The one-dimensional soft-Coulomb model of H₅²⁺

Three electrons on a continuous line repel by w(r) = 1/√(r² + 1), in atomic units. Fixed nuclei of charges 1, 1, 1, 1 and 1 at x = −5.5, −2.5, −0.5, 2.5 and 5.5 attract each with v(x) = −1/√((x + 5.5)² + 1) − 1/√((x + 2.5)² + 1) − 1/√((x + 0.5)² + 1) − 1/√((x − 2.5)² + 1) − 1/√((x − 5.5)² + 1). E is the lowest doublet. Nuclear repulsion is not included.

Bounds, including those on v and orbital energies, are rounded outwards (lower ones down, upper ones up). Gaps come from the printed numbers.

Cutting the line at ±12 with Neumann conditions can only lower E, and v ≥ −0.470 outside. With one, two or three electrons out there, their repulsion dropped and the rest bounded as below, the energy is at least −3.408 − 0.470 = −3.878, −1.938 − 2 × 0.470 = −2.878 or −3 × 0.470 = −1.410. So a lower bound for |x| < 12 holds on the whole line, up to −3.878.

At the nuclei, v(−5.5) = −1 − 1/√10 − 1/√26 − 1/√65 − 1/√122 = −1.727, v(−2.5) = −1/√10 − 1 − 1/√5 − 1/√26 − 1/√65 = −2.084, v(−0.5) = −1/√26 − 1/√5 − 1 − 1/√10 − 1/√37 = −2.124, v(2.5) = −1/√65 − 1/√26 − 1/√10 − 1 − 1/√10 = −1.953 and v(5.5) = −1/√122 − 1/√65 − 1/√37 − 1/√10 − 1 = −1.695. Inside the cuts, orbitals 1 to 5 have energies of at least −1.938, −1.709, −1.550, −1.387, −1.246. Dropping w gives E ≥ −2 × 1.938 − 1.709 = −5.585.

A preliminary trial state gives E ≤ −4.53. Bazley's inequality w ≥ P[P(w + c)⁻¹P]⁻¹P − c holds for any projection P and shift c > 0. If P keeps the orbital products with energy under the cutoff −4.53 + 3c, all others stay at or above −4.53, and a finite matrix gives the bound. Projected singly, the pairs in the orbitals (1,1,2), even or odd under exchange, would trade means for harmonic means:
pair | number | ⟨w⟩ | 1/⟨1/(w + 0.02)⟩ − 0.02
(1,1) even | 1 | 0.624 | 0.512
(1,2) odd | 1.5 | 0.391 − 0.090 ≈ 0.301 | 0.257
(1,2) even | 0.5 | 0.391 + 0.090 ≈ 0.481 | 0.355
First order is about −5.585 + 0.624 + 1.5 × 0.301 + 0.5 × 0.481 ≈ −4.269. The cutoff −4.47 keeps 34 doublets and gives −4.538. The best trial state's main configurations in the first eight orbitals have these uncertified weights.
orbitals | energy | in that matrix's lowest state | in the best trial state
(1,1,2) | −2 × 1.938 − 1.709 = −5.585 | 0.4728 | 0.4504
(1,2,3) | −1.938 − 1.709 − 1.550 = −5.197 | 0.1555 | 0.1659
(1,1,4) | −2 × 1.938 − 1.387 = −5.263 | 0.1341 | 0.1358
(1,1,3) | −2 × 1.938 − 1.550 = −5.426 | 0.0994 | 0.0895
(1,3,4) | −1.938 − 1.550 − 1.387 = −4.875 | 0.0428 | 0.0503
(1,2,4) | −1.938 − 1.709 − 1.387 = −5.034 | 0.0246 | 0.0277
(1,2,5) | −1.938 − 1.709 − 1.246 = −4.893 | 0.0124 | 0.0138
all others | – | 0.0584 | 0.0666

Rayleigh–Ritz with walls at ±12 gives upper bounds, and gaps are relative to w's effect, 1.05.
c | cutoff | Neumann states | lower | upper | gap | time
0.02 | −4.47 | 34 | −4.5375 | −4.5275 | 0.95% | 30 ms
0.2 | −3.93 | 91 | −4.5337 | −4.5307 | 0.29% | 50 ms
0.5 | −3.03 | 284 | −4.53236 | −4.53153 | 0.079% | 80 ms
1 | −1.53 | 926 | −4.53193 | −4.53173 | 0.019% | 0.45 s
So −4.53193 ≤ E ≤ −4.53173. Removing electrons in turn (the least spin is lowest, by Lieb–Mattis) leaves H₅³⁺ in [−3.40780, −3.40778], costing 1.12393 to 1.12415, then H₅⁴⁺ in [−1.93758, −1.93756], costing 1.47020 to 1.47024.

Moving the five nuclei gives:
spacings | nuclear repulsion | that plus E
2, 1, 2, 2 | 3.4574 | [−2.20237, −2.20179]
2.5, 1.5, 2.5, 2.5 | 2.7646 | [−2.25849, −2.25772]
3, 2, 3, 3 | 2.291133 | [−2.24080, −2.24059]
3.5, 2.5, 3.5, 3.5 | 1.9518 | [−2.19670, −2.19629]
4.5, 3.5, 4.5, 4.5 | 1.5022 | [−2.10205, −2.10182]
So along this path the total has a local minimum between (2, 1, 2, 2) and (3, 2, 3, 3).